44 particles with the Coulomb repulsion 1/r in a periodic 2D cell

44 identical classical particles lie in a periodic cell of area 44, which is a square. They and their images interact by v(r) = 1/r, in a uniform neutralizing background. Enclose e₀, the least value of the energy per particle e.

Bounds, including those on the frustration, are rounded outwards (lower ones down, upper ones up) after allowing for numerical error, which can move even a round value. Gaps come from the printed bounds.

The edges are 6.633, 6.633, and the wave exp(2πik·x) with indices (n₁ n₂) has k² = q/44, where q = n₁² + n₂². Take Ewald's split v = s + w with s = erfc(√π r)/r, and let a hat denote the Fourier transform. Then e = b + ½ Σ s(r) + ½ Σ m ŵ(k). The first sum is over a particle's partners and images, averaged over particles, and the second over k ≠ 0, with m = |Σ exp(2πik·x)|²/1936. The constant is b = [−ŝ(0) − w(0)]/2 = −2. Both sums are nonnegative, so e₀ ≥ −2.0001.

A Bravais lattice fits if its reciprocal basis has integer indices with determinant ±44. The best found are:
basis | q | first three r (partners) | ½ Σ s | ½ Σ m ŵ | e, at most
(5 −4) (6 4) | 41, 52 | 0.965 (2), 1.087 (2), 1.215 (2) | 0.023933 | 0.023933 | −1.95213
(2 6) (6 −4) | 40, 52 | 0.953 (2), 1.087 (2), 1.243 (2) | 0.0251 | 0.0251 | −1.9498
(6 −2) (1 7) | 40, 50 | 0.953 (2), 1.066 (2), 1.297 (2) | 0.0257 | 0.0257 | −1.9486
(1 6) (7 −2) | 37, 53 | 0.917 (2), 1.098 (2), 1.348 (2) | 0.02953 | 0.02953 | −1.9409
The best of 304 numerical descents is lower by 0.00432. A particle's nearest partners average 0.27 at 0.96, 0.36 at 0.98–0.99, 1.09 at 1.02–1.04, 3.27 at 1.06–1.11, 0.5 at 1.13–1.14 and 0.091 at 1.16, and its verified energy gives e₀ ≤ −1.95645.

Following Delsarte and Yudin, move a function g(x) = Σ g_k cos(2πk·x)/44 from the first sum to the second. Both stay nonnegative if g lies below s summed over images and g_k ≥ −ŵ(k), and the bound rises by [g₀ − g(0)]/2. Linear programs find g, and Taylor bounds on boxes prove the inequality. Gaps are relative to the 0.0436 between b and the upper bound. Unused waves have g_k = 0, so their ½ Σ m ŵ is dropped, which is listed for the best trial on the same scale. The relaxed (dual) optimum can give an unused wave an impossible m ≤ −0.002, and the first with k² < 5.5 is named.
q up to | waves | lower bound | gap | dropped | violated | seconds
13 | 44 | −1.9963 | 91% | 50% | m(4 0) = −0.21 | 0.08
29 | 96 | −1.9833 | 62% | 49% | m(4 4) = −0.39 | 0.1
49 | 148 | −1.9808 | 56% | 36% | m(5 5) = −0.16 | 0.1
98 | 304 | −1.96082 | 10% | under 0.1% | m(8 6) = −0.13 | 0.4
146 | 464 | −1.96028 | 8.8% | under 0.1% | m(12 2) = −0.081 | 0.7
221 | 696 | −1.96027 | 8.8% | under 0.1% | m(12 9) = −0.015 | 0.5
So −1.96027 ≤ e₀ ≤ −1.95645.

Some waves of the best certificate, with m averaged over those related by symmetry (uncertified; 0 means zero within the solvers' tolerance):
indices | number | q | k | ŵ | ŵ + g_k | m, relaxed | m, trial
(1 0) | 4 | 1 | 0.151 | 4.68 | 4.70 | 0 | 1×10⁻⁶
(1 1) | 4 | 2 | 0.213 | 2.78 | 2.80 | 0 | 2×10⁻⁵
(2 0) | 4 | 4 | 0.302 | 1.49 | 1.50 | 0 | 3×10⁻⁶
(4 4) | 4 | 32 | 0.853 | 0.0382 | 0.0161 | 0 | 0.0076
(5 3) | 8 | 34 | 0.879 | 0.0314 | 0.0108 | 0 | 0.0077
(6 0) | 4 | 36 | 0.905 | 0.0258 | 0.00741 | 0 | 8×10⁻⁵
(6 1) | 8 | 37 | 0.917 | 0.0235 | 0.00572 | 0 | 7×10⁻⁵
(6 2) | 8 | 40 | 0.953 | 0.0177 | 0.0023 | 0 | 0.026
(5 4) | 8 | 41 | 0.965 | 0.0161 | 0.0020 | 0 | 0.016
(6 3) | 8 | 45 | 1.011 | 0.0111 | 0 | 0.050 | 0.021
(7 0) | 4 | 49 | 1.055 | 0.00774 | 0 | 0.027 | 0.0011
(5 5) | 4 | 50 | 1.066 | 0.00707 | 0 | 0.20 | 0.48
(7 1) | 8 | 50 | 1.066 | 0.00707 | 0 | 0.19 | 0.060
(6 4) | 8 | 52 | 1.087 | 0.00592 | 0 | 0.21 | 0.0030
(7 2) | 8 | 53 | 1.098 | 0.00541 | 0 | 0.19 | 0.32
(7 3) | 8 | 58 | 1.148 | 0.00349 | 0.00045 | 0 | 0.011
(6 5) | 8 | 61 | 1.177 | 0.00269 | 0.0011 | 0 | 0.0053
(8 0) | 4 | 64 | 1.206 | 0.00207 | 0.0015 | 0 | 0.017
(7 4) | 8 | 65 | 1.215 | 0.00190 | 0.0014 | 0 | 0.00048
(8 1) | 8 | 65 | 1.215 | 0.00190 | 0.0017 | 0 | 0.0082
Over all waves, and from unrounded values, the trial's ½ Σ (ŵ + g_k) m is 59% of the gap, with 9% from (5 3), and its pairs' s − g is the rest.

The infinite triangular crystal has e = −1.960516. This cell provably frustrates it, by between 0.00024 and 0.0041 per particle.